Bounds on the charge gap of a C₁₂H₁₂ hydrocarbon with one square in the Hubbard model

The molecule is C₁₂H₁₂, with the SMILES C=CC=CC=CC1=CC(C=C)=C1. Its 12 carbons, numbered in that order, have one π orbital each, and the 12 bonds are 1–2–…–11, 7–12 and 9–12. The Hamiltonian is H = −t Σ hᵢⱼ + U Σ nᵢ↑nᵢ↓, where hᵢⱼ = Σσ (c†ᵢσ cⱼσ + h.c.) hops along a bond. Here t = 1 and U = 1.5, so energies are in units of t.

E(N) is the lowest energy of this finite lattice model with N π electrons and any spin. We bound Δ = E(13) + E(11) − 2E(12), the model's ionization energy less its electron affinity.

Bounds are rounded outwards (lower ones down, upper ones up). Differences and percentages come from the printed numbers.

The Hückel levels are ±2.2992, ±1.8063, ±1.4142, ±1.0714, ±0.5505 and 0 (twice), so 12 free electrons leave an open shell, with two in the two orbitals at 0. The graph is bipartite, so particle–hole symmetry gives E(13) = E(11) + 1.5.

energy | N = 11 | N = 12 | N = 13 | second difference
free electrons | −14.2832 | −14.2832 | −14.2832 | 0.0000
least interaction energy | 0 | 0 | 1.5 | 1.5
best determinant found (upper bounds) | −10.696 | −10.134 | −9.196 | 0.376
Lanczos vector (upper bounds) | −11.144 | −10.579 | −9.644 | 0.370

The Lanczos vectors have spins 1/2, 0 and 1/2. To prove Δ > 0, lower bounds on E(11) and E(13) must add up to more than 2×(−10.579) = −21.158. For each N we minimize ⟨H⟩ over moments for which ⟨A†B⟩ is a positive semidefinite matrix and ⟨A†(Σnᵢ − N)⟩ = 0, averaging over the symmetry (8↔12), and verify the dual solution in interval arithmetic. For N = 11 and 13 every multiplet has a member with total Sᶻ = ½, so that is fixed too. Rung 0 draws A and B from 1, cᵢσ, nᵢ, nᵢ↑nᵢ↓, cᵢ↑cᵢ↓ and the spins Sᵢ, and each later rung adds a family, all together with adjoints, spin-rotated images and i ↔ j.

rung | added | most moments | seconds | E(11) ≥ | E(12) ≥ | E(13) ≥ | Δ ≥ | Δ ≤
0 | – | 758 | 2.0 | −14.284 | −14.284 | −12.784 | −5.910 | 7.780
1 | nᵢ↓cᵢ↑ on the 12 atoms | 1092 | 3.1 | −11.630 | −11.128 | −10.130 | −0.602 | 1.468
2 | Sᶻᵢcⱼ↑ + S⁻ᵢcⱼ↓ on the 12 bonds | 2219 | 20 | −11.377 | −10.805 | −9.877 | −0.096 | 0.822
3 | Sᶻᵢcₖ↑ + S⁻ᵢcₖ↓ on the 12 pairs i, k two bonds apart | 3990 | 86 | −11.263 | −10.711 | −9.763 | 0.132 | 0.634

Rung 3 is the first to prove Δ > 0. By the last, 12 electrons are favoured over both 11 and 13 for every chemical potential between −10.579 + 11.263 = 0.684 and −9.763 + 10.579 = 0.816. The last brackets on the three energies are 0.119, 0.132 and 0.119 wide, which makes that on Δ 0.502 wide, or 136% of the trial states' |Δ|.

Rung 2 gives these bounds when it is told less about the sector.

rung 2 with | E(11) ≥ | E(12) ≥ | E(13) ≥ | Δ ≥ | Δ ≤
no condition on Sᶻ | −11.415 | −10.805 | −9.915 | −0.172 | 0.822
only ⟨Σnᵢ⟩ = N | −11.415 | −10.805 | −9.915 | −0.172 | 0.822

These are some of the last rung's uncertified moments, with the symmetry-averaged trial states' in brackets.

moment | N = 11 | N = 12 | N = 13
⟨n₁⟩ | 0.899 (0.895) | 1.000 (1.000) | 1.101 (1.105)
⟨n₂⟩ | 0.957 (0.964) | 1.000 (1.000) | 1.044 (1.036)
⟨n₃⟩ | 0.885 (0.867) | 1.000 (1.000) | 1.115 (1.133)
⟨n₄⟩ | 0.940 (0.951) | 1.000 (1.000) | 1.060 (1.049)
⟨n₅⟩ | 0.880 (0.854) | 1.000 (1.000) | 1.120 (1.146)
⟨n₆⟩ | 0.934 (0.946) | 1.000 (1.000) | 1.066 (1.054)
⟨n₇⟩ | 0.878 (0.851) | 1.000 (1.000) | 1.122 (1.149)
Σ⟨nᵢ↑nᵢ↓⟩ | 1.651 (1.779) | 2.026 (2.106) | 2.651 (2.779)

For other values of U rung 2 gives:

U | E(11) | E(12) | E(13) | Δ ≥ | trial Δ | Δ ≤
1 | [−12.219, −12.084] | [−11.843, −11.692] | [−11.219, −11.084] | −0.054 | 0.216 | 0.518
2 | [−10.640, −10.304] | [−9.884, −9.586] | [−8.640, −8.304] | −0.108 | 0.564 | 1.160
4 | [−8.523, −7.822] | [−7.163, −6.678] | [−4.523, −3.822] | 0.310 | 1.712 | 2.682
8 | [−6.412, −5.433] | [−4.391, −3.915] | [1.588, 2.567] | 3.006 | 4.964 | 5.916
16 | [−4.875, −3.848] | [−2.372, −2.069] | [11.125, 12.152] | 10.388 | 12.442 | 13.048